Three different atoms in a one-dimensional trap

Atoms A, B and C of masses 2, 6 and 1 move on a continuous line, each in a harmonic trap with ħ = ω = 1. Pairs repel by gδ(x − x′), with g(AB) = 2, g(AC) = 2 and g(BC) = 1. E is the second level of odd parity of the internal motion, without the centre of mass's ½.

Bounds are rounded outwards (lower ones down, upper ones up). Gaps come from the printed numbers.

In mass-scaled coordinates this is a plane oscillator, where a pair of reduced mass μ makes a δ line of strength γ = g√μ: 2√(3/2) = 2.4495 for AB, 2√(2/3) = 1.6330 for AC and 1√(6/7) = 0.92582 for BC. Each ordering fills a wedge of angle φ, with cos²φ = (3/2) × (2/3)/2² = 1/4 (60.00°) for BAC, cos²φ = (3/2) × (6/7)/6² = 1/28 (79.11°) for ABC and cos²φ = (2/3) × (6/7)/1² = 4/7 (40.89°) for ACB. Free levels are 2, 2, 4, 4, 4, 4, 6, 6, …, and hard cores on all three pairs give 1 + 180°/60.00° in BAC, so 2 ≤ E ≤ 4.

In the free states with (1, 0) and (0, 1) quanta along and across AB, √π V = 2.4495 × [[1, 0], [0, 0]] + 1.6330 × [[1/4, 0.4330], [0.4330, 3/4]] + 0.92582 × [[1/28, −0.1856], [−0.1856, 27/28]] ≈ [[2.891, 0.535], [0.535, 2.118]], with eigenvalues 1.844 and 3.165, so first order estimates 2 + 3.165/√π = 3.786.

Weinstein weakens each line by letting it act on only n Hermite modes. With G their free resolvent, each negative eigenvalue of 1/γ + G(ε) is a level lifted above ε. Take ε = 3.03 and the mode x exp(−x²/2), which leaves 1.53 for the motion across. On one line G = Γ(−0.515)/2Γ(−0.015) = 0.0264. Between lines whose directions differ by θ, √π G = Σⱼ C(2j, j) 4⁻ʲ cos²ʲ⁻¹θ (cos²θ − 2j sin²θ)/(2j + 2 − ε):
AB and AC, θ = 60.00°: √(1/4) × [−1/1.03 − (5/8)/0.97 − (33/128)/2.97 − (85/1024)/4.97 − 0.0246/6.97 + …], so the whole series gives G = −0.4861
AB and BC, θ = 79.11°: √(1/28) × [−1/1.03 − (53/56)/0.97 − (321/6272)/2.97 − 0.00229/4.97 − 9.56×10⁻⁵/6.97 + …], so G = −0.2094
AC and BC, θ = 180° − 40.89°: −√(4/7) × [−1/1.03 − (1/7)/0.97 − (12/49)/2.97 − (10/49)/4.97 − (50/343)/6.97 + …], so G = 0.5484.
On AB, AC and BC, 1/γ + G = [[0.4082 + 0.0264, −0.4861, −0.2094], [−0.4861, 0.6124 + 0.0264, 0.5484], [−0.2094, 0.5484, 1.0801 + 0.0264]], with eigenvalues −0.0015, 0.541 and 1.64. Of two free levels under 3.03, one can stay, so E ≥ 3.03. At 3.08, [[0.478, −0.484, −0.210], [−0.484, 0.682, 0.534], [−0.210, 0.534, 1.150]] lifts zero of two, too few.

Rayleigh–Ritz with polynomials in each wedge's polar coordinates gives upper bounds. Gaps are relative to the shift from 2, about 1.08.
n | trial functions | lower | upper | gap | time
1 | 6 | 3.03 | 3.34 | 29% | 0.12 s
2 | 18 | 3.0718 | 3.0783 | 0.60% | 0.14 s
4 | 60 | 3.07473 | 3.07509 | 0.033% | 0.16 s
8 | 126 | 3.075034 | 3.075083 | 0.0045% | 0.23 s
16 | 270 | 3.0750749 | 3.0750821 | 0.00067% | 0.48 s
32 | 432 | 3.0750808 | 3.0750821 | 0.00012% | 1.2 s
So 3.0750808 ≤ E ≤ 3.0750821. Eight modes give 2.839 without AB (whose trial ⟨V⟩ is 0.208), 2.689 without AC (whose trial ⟨V⟩ is 0.348) and 3.019 without BC (whose trial ⟨V⟩ is 0.063).

The same methods enclose the other low levels of this symmetry.
level | free | bounds (lower at n = 8) | all cores hard
lowest | 2 | [2.625319, 2.625329] | 1 + 180°/79.11° ≈ 3.275 in ABC
third | 4 | [4.202250, 4.202253] | 3 + 180°/79.11° ≈ 5.275 in ABC
fourth | 4 | [4.569566, 4.569594] | 1 + 180°/40.89° ≈ 5.402 in ACB
fifth | 4 | [4.935360, 4.935366] | 1 + 360°/79.11° ≈ 5.551 in ABC
sixth | 4 | [4.97814, 4.97832] | 3 + 180°/60.00° ≈ 6.000 in BAC

Scaling all couplings:
g(AB), g(AC), g(BC) | lower at n = 16 | upper
0.2, 0.2, 0.1 | 2.1680814 | 2.1680816
1, 1, 0.5 | 2.6763253 | 2.6763278
4, 4, 2 | 3.481145 | 3.481157
20, 20, 10 | 3.9019993 | 3.9020067